A Delsarte–Yudin test of 20 mutually unbiased bases in dimension 19 as a ground state of 1/r² on ℂP¹⁸

N = 380 pure states of a system with 19 levels act as classical particles. Unit vectors x and y have the distance r = √(1 − |⟨x,y⟩|²). The energy E sums 1/r² over all 72010 pairs, and E₀ is its minimum. The candidate is all 20 mutually unbiased bases that are known to exist here.

Bounds are rounded outwards (lower ones down, upper ones up).

A vector is orthogonal to the 18 others of its basis, and has squared overlap 1/19 with the 361 in other bases.

With t = |⟨x,y⟩|², a pair has f(t) = 1/(1 − t). The zonal polynomials of ℂP¹⁸ are P₁ = (19t − 1)/18, P₂ = (210t² − 40t + 1)/171, P₃ = (1771t³ − 693t² + 63t − 1)/1140, … Decimals are calculated from unrounded values, and then rounded.
t | partners n | f | P₁ | P₂ | P₃
0 | 18 | 1 | −1/18 | 1/171 | −1/1140
1/19 | 361 | 19/18 | 0 | −21/6859 | 374/651605
So E/N = ½ Σ n f = 7183/36. The candidate's structure factors S_k = 1 + Σ n P_k are S₁ = 0, S₂ = 0, S₃ = 4301/3610, so it's a 2-design. Any configuration's S_k are sums of squares, and for h = Σ c_k P_k,
2E/N = 380c₀ − h(1) + Σ n (f − h) + Σ_(k≥1) c_k S_k.
A bound needs h ≤ f and c₁, c₂, … ≥ 0.

Equality needs h to touch f at each of the candidate's values of t, tangentially except at 0. That takes degree 2, which the design's strength covers. The divided differences of f at 0, 1/19, 1/19 are
order 0: 1, 19/18, 19/18
order 1: 19/18, 361/324
order 2: 361/324
Newton's products expand as
t = 1/19 + (18/19) P₁
t(t − 1/19) = 9/3610 + (330/2527) P₁ + (57/70) P₂
So h = 127/120 + (433/378) P₁ + (6859/7560) P₂. The slack f − h = (361/324)t(t − 1/19)²/(1 − t) is nonnegative on [0, 1).

Hence E₀/N ≥ (380c₀ − h(1))/2 = (380 × 127/120 − 28/9)/2. Both slack sums vanish exactly on the candidate, so it is a ground state, and 199.52777 ≤ E₀/N ≤ 199.52778. Newton's products have no negative coefficient on P₁, P₂, …, so the proof works for every f with nonnegative derivatives: the candidate is universally optimal in Cohn and Kumar's sense.

Lower degrees give 199.501 (degree 1, contacts at 0.05).